Stark shift of vinyl acetate at 3 kV/cm

Treat vinyl acetate (SMILES C=COC(C)=O), with the dihedrals O–C–O–C near 0° and C–C–O–C near 180°, as a rigid rotor with principal axes a, b and c, ignoring nuclear spin and any torsion or inversion (whose tunnelling can average away a component of a real dipole). Its calculated dipole (B3LYP/def2-SVPD) is 0.1 D along the a axis and 1.89 D along the b axis. With no angular momentum about the field, a state is a function of the field's direction n = (x, y, z) in the frame (a, b, c). In GHz, with its rounded rotational constants, a coupling of 0.5034 per D·kV/cm and L = −i n×∇ on the unit sphere,

H = 9.37 L_x² + 2.22 L_y² + 1.82 L_z² − 0.15x − 2.85y.

Bound its lowest eigenvalue E, and how well 3 kV/cm orients the dipole. All claims are about this model, not about experiment.

Bounds, including derived ones and any figure marked "at least", are rounded outwards (lower ones down, upper ones up), and the field term's minimum is rounded down. Gaps and percentages come from the printed bounds.

The field term alone gives E ≥ −2.85395. To use the kinetic energy, take Barta's bound E ≥ min Hψ/ψ with ψ = exp(k·n). The linear part of this local energy is (4.04k_x − 0.15)x + (11.19k_y − 2.85)y, when k_z = 0, and the rest is −9.37(n×k)_x² − 2.22(n×k)_y² − 1.82(n×k)_z². Cancelling the linear part, with k ≈ (0.0371, 0.255, 0), proves E ≥ −0.611. The better choice k = (0.03, 0.23, 0) has

Hψ/ψ ≈ −0.0288x − 0.2763y − 0.0963x² + 0.0251xy − 0.0016y² − 0.4977z².

Add 0.498(x² + y² + z² − 1), which is zero, and complete the squares:

0.4017(x + 0.03126y − 0.03585)² + 0.496(y − 0.2776)² + 0.000329z² − 0.5367.

Done in exact fractions, this gives E ≥ −0.537.

From above, k = (0.035, 0.25, 0) has |⟨n⟩| = coth 2|k| − 1/(2|k|) = 0.1654999, with |k| = 0.2524381, and energy (0.1654999/0.2524381)(2.02·0.035² + 5.595·0.25² − 0.15·0.035 − 2.85·0.25). Hence E ≤ −0.23968.

For a convergent ladder, keep the spherical harmonics up to J, and within the rest replace the field term by its minimum, about −2.85395. That lowers H and leaves only shell J + 1 coupled; higher shells lie above 1.82(J + 2)(J + 3) − 2.85395. At J = 0 the coupled levels solve E = −0.15²/[3(1.186 − E)] − 2.85²/[3(8.336 − E)], the rest of shell 1 lies at 8.736, and the bound is the least of all these.

J | lower | Ritz (upper) | gap/|E| | time
0 | −0.32 | 0 | 133% | 5 ms
1 | −0.2408 | −0.2386 | 0.91% | 5 ms
2 | −0.2404455 | −0.2404397 | 0.0024% | 5 ms
3 | −0.24044495 | −0.24044494 | 4.2×10⁻⁶% | 6 ms

So the exponentials miss E by 123% from below and 0.32% from above, and the ladder passes them at J = 0 and J = 2. Second-order perturbation theory, −(0.15²/4.04 + 2.85²/11.19)/3 = −0.24381, is too low by at least 0.0033. Harmonic libration about the field, with quanta 3.223 and 7.305, gives half their sum less 2.85395, or 2.4101, too high by at least 2.6. Taken alone, the dipole along a gives [−0.0018559, −0.0018558] and the dipole along b gives [−0.23870, −0.23869]; their sum is too low by at least 0.00010.

E is concave in the field, and its slope against the relative field is −√(0.15² + 2.85²)⟨cos⟩, for the angle between dipole and field. At 2.97 and 3.03 kV/cm it is at least −0.235724 and −0.245211, against at most −0.240444 midway. So (−0.235724 + 0.240444)/0.01 ≤ √(0.15² + 2.85²)⟨cos⟩ ≤ (−0.240444 + 0.245211)/0.01, and for vinyl acetate ⟨cos⟩ lies in [0.1653, 0.1671]. The last Ritz state has ⟨n⟩ = (0.023, 0.165, 0), uncertified, for a dipole along (0.053, 0.999, 0). The next eigenvalue of this H, 4.04 above E without a field, lies in [3.931794, 3.931796] by the last row's matrices, which is 4.17223 to 4.17225 above it.

Gaps and ratios use the printed bounds unless stated. Intermediate decimals and uncertified values are each rounded from full precision, but the libration estimate uses the printed ones. The comparisons with E use the table's best bounds, which are tighter than the worked exponentials'.